Casimir bounds for a Heisenberg magnet on a graph of seven sites and eight bonds

Site i has spin sᵢ and spin vector Sᵢ (ħ = 1). Enclose the lowest eigenvalue E₀ of
  (a) H = S₁·S₂ + S₁·S₃ + S₂·S₄ + 2S₃·S₄ + 2S₃·S₅ + 2S₄·S₆ + 2S₅·S₆ + 3S₆·S₇, with spin 1/2 on sites 1, 5 and 7; 1 on sites 2, 3, 4 and 6
  (b) H = S₁·S₂ + S₁·S₃ + 4S₂·S₄ + S₃·S₄ + S₃·S₅ + 4S₄·S₆ + S₅·S₆ + 4S₆·S₇, with all spins 1/2
  (c) H = S₁·S₂ + 3S₁·S₃ + 3S₂·S₄ + 3S₃·S₄ + 2S₃·S₅ + 3S₄·S₆ + 2S₅·S₆ + S₆·S₇, with all spins 1/2

Bounds are rounded outwards (lower ones down, upper ones up). Percentages come from the rounded numbers as printed.

(a) Giving each term its own lowest eigenvalue, E₀ ≥ −19. Larger blocks can do better, and the addition of angular momenta solves some of them.

If the spins of two groups of sites add up to p ≥ q, the scalar product of their spin vectors is at least −q(p + 1). Allowing stars (a site with some of its neighbours), write H as the sum of the left sides in
  S₁·S₂ ≥ −(1/2)·2 = −1
  2S₆·S₇ ≥ −2·(1/2)·2 = −2
  S₃·(S₁ + S₄ + S₅) ≥ −1·3 = −3
  S₄·(S₂ + S₃ + S₆) ≥ −1·4 = −4
  S₅·(S₃ + S₆) ≥ −(1/2)·3 = −3/2
  S₆·(S₄ + S₅ + S₇) ≥ −3
The shared terms add up: 2 + 1 = 3 for S₆·S₇; 1 + 1 = 2 for S₃·S₄, S₃·S₅, S₄·S₆, S₅·S₆. So E₀ ≥ −29/2 = −14.5. Allowing bipartite blocks (two groups with every bond between them) gains nothing.

For an upper bound, take the state with
  S₂ + S₃ + S₆ (spin 3) and S₁ + S₄ + S₅ + S₇ (spin 5/2) coupled to spin 1/2 up, with scalar product −10 and ⟨S₁ᶻ⟩ = ⟨S₅ᶻ⟩ = ⟨S₇ᶻ⟩ = −1/6, ⟨S₂ᶻ⟩ = ⟨S₃ᶻ⟩ = ⟨S₆ᶻ⟩ = 4/9, ⟨S₄ᶻ⟩ = −1/3
In a group of sites at its largest spin p, Sᵢ acts as sᵢ/p times the group's spin, and an inner bond gives sᵢsⱼ. The moments follow from a rule: if spins p and q are coupled to total spin S with Sᶻ = S, the first has the mean z component [S(S+1) + p(p+1) − q(q+1)]/(2S + 2). This gives ⟨H⟩ = −2/3 − 2/3 − 4/3 + 2·(−4/3) + 2·(−2/3) + 2·(−4/3) + 2·(−2/3) + 3·(−2/3) = −38/3 ≤ −12.6666.

Hence −14.5 ≤ E₀ ≤ −12.6666, a gap of 14% of the trial energy's depth below the spectrum's mean (at 0). Numerically (uncertified) E₀ ≈ −13.6019, so the upper bound has 51% of the slack.

(b) Term by term, E₀ ≥ −51/4.

Allowing stars, write H as the sum of the left sides in
  3S₆·S₇ ≥ −3·(1/2)·(3/2) = −9/4
  S₂·(S₁ + S₄) ≥ −1
  S₃·(S₁ + S₄ + S₅) ≥ −(1/2)·(5/2) = −5/4
  3S₄·(S₂ + S₆) ≥ −3·(1/2)·2 = −3
  S₆·(S₄ + S₅ + S₇) ≥ −5/4
Here 3 + 1 = 4 for S₆·S₇, S₄·S₆; 1 + 3 = 4 for S₂·S₄. So E₀ ≥ −35/4 = −8.75. Allowing bipartite blocks gains nothing.

For an upper bound, take 5a − 3b − 4c + 2d, where a = (1,3)(2,4)(6,7), b = (1,3)(2,7)(4,6), c = (2,4)(3,5)(6,7), d = (1,2)(3,4)(6,7) are products of singlets (↑↓ − ↓↑)/√2, with the free spin up. Between two of them, Sᵢ·Sⱼ is −3/4 or 3/4 times the overlap if their bonds link i to j in an odd or even number of steps, and otherwise 0. So
  ⟨a|H|a⟩ = (3/4)(−1 − 4 − 4) = −27/4
  ⟨a|b⟩ = −1/2, ⟨a|H|b⟩ = (−3/8)(−1 − 4 − 4 − 4) = 39/8
  ⟨a|c⟩ = −1/2, ⟨a|H|c⟩ = (−3/8)(−1 − 4 − 1 − 4) = 15/4
  ⟨a|d⟩ = 1/2, ⟨a|H|d⟩ = (3/8)(−1 − 1 − 4 − 1 − 4) = −33/8
  ⟨b|H|b⟩ = (3/4)(−1 − 4) = −15/4
  ⟨b|c⟩ = 1/4, ⟨b|H|c⟩ = (3/16)(−1 − 4 − 1 − 4 − 4) = −21/8
  ⟨b|d⟩ = −1/4, ⟨b|H|d⟩ = (−3/16)(−1 − 1 − 4 − 1 − 4 − 4) = 45/16
  ⟨c|H|c⟩ = (3/4)(−4 − 1 − 4) = −27/4
  ⟨c|d⟩ = −1/4, ⟨c|H|d⟩ = (−3/16)(−1 − 1 − 4 − 1 − 1 − 4) = 9/4
  ⟨d|H|d⟩ = (3/4)(−1 − 1 − 4) = −9/2
and ⟨H⟩ = [25·(−27/4) − 30·(39/8) − 40·(15/4) + 20·(−33/8) + 9·(−15/4) + 24·(−21/8) − 12·(45/16) + 16·(−27/4) − 16·(9/4) + 4·(−9/2)]/[25 − 30·(−1/2) − 40·(−1/2) + 20·(1/2) + 9 + 24·(1/4) − 12·(−1/4) + 16 − 16·(−1/4) + 4] = −15/2 = −7.5.

Hence −8.75 ≤ E₀ ≤ −7.5, a gap of 17% of the trial energy's depth below the spectrum's mean (at 0). Numerically E₀ ≈ −7.7124, so the lower bound has 83% of the slack.

(c) Term by term, E₀ ≥ −27/2.

Allowing stars, write H as the sum of the left sides in
  S₂·S₄ ≥ −(1/2)·(3/2) = −3/4
  S₅·S₆ ≥ −3/4
  S₁·(S₂ + S₃) ≥ −1
  2S₃·(S₁ + S₄ + S₅) ≥ −2·(1/2)·(5/2) = −5/2
  S₄·(S₂ + S₆) ≥ −1
  S₄·(S₂ + S₃ + S₆) ≥ −5/4
  S₆·(S₄ + S₅ + S₇) ≥ −5/4
Here 1 + 1 + 1 = 3 for S₂·S₄, S₄·S₆; 1 + 1 = 2 for S₅·S₆; 1 + 2 = 3 for S₁·S₃; 2 + 1 = 3 for S₃·S₄. So E₀ ≥ −17/2 = −8.5. Allowing bipartite blocks gains nothing.

For an upper bound, take 5a + 3b − 2c, where a = (1,3)(2,4)(5,6), b = (1,2)(3,5)(4,6), c = (1,6)(2,5)(3,4). So
  ⟨a|H|a⟩ = (3/4)(−3 − 3 − 2) = −6
  ⟨a|b⟩ = 1/4, ⟨a|H|b⟩ = (3/16)(−1 − 3 − 3 − 3 − 2 − 3 − 2) = −51/16
  ⟨a|c⟩ = −1/4, ⟨a|H|c⟩ = (−3/16)(−1 − 3 − 3 − 3 − 2 − 3 − 2) = 51/16
  ⟨b|H|b⟩ = (3/4)(−1 − 2 − 3) = −9/2
  ⟨b|c⟩ = −1/4, ⟨b|H|c⟩ = (−3/16)(−1 − 3 − 3 − 3 − 2 − 3 − 2) = 51/16
  ⟨c|H|c⟩ = (3/4)(−3) = −9/4
and ⟨H⟩ = [25·(−6) + 30·(−51/16) − 20·(51/16) + 9·(−9/2) − 12·(51/16) + 4·(−9/4)]/[25 + 30·(1/4) − 20·(−1/4) + 9 − 12·(−1/4) + 4] = −3177/428 ≤ −7.4228.

Hence −8.5 ≤ E₀ ≤ −7.4228, a gap of 15% of the trial energy's depth below the spectrum's mean (at 0). Numerically E₀ ≈ −7.5683, so the lower bound has 86% of the slack.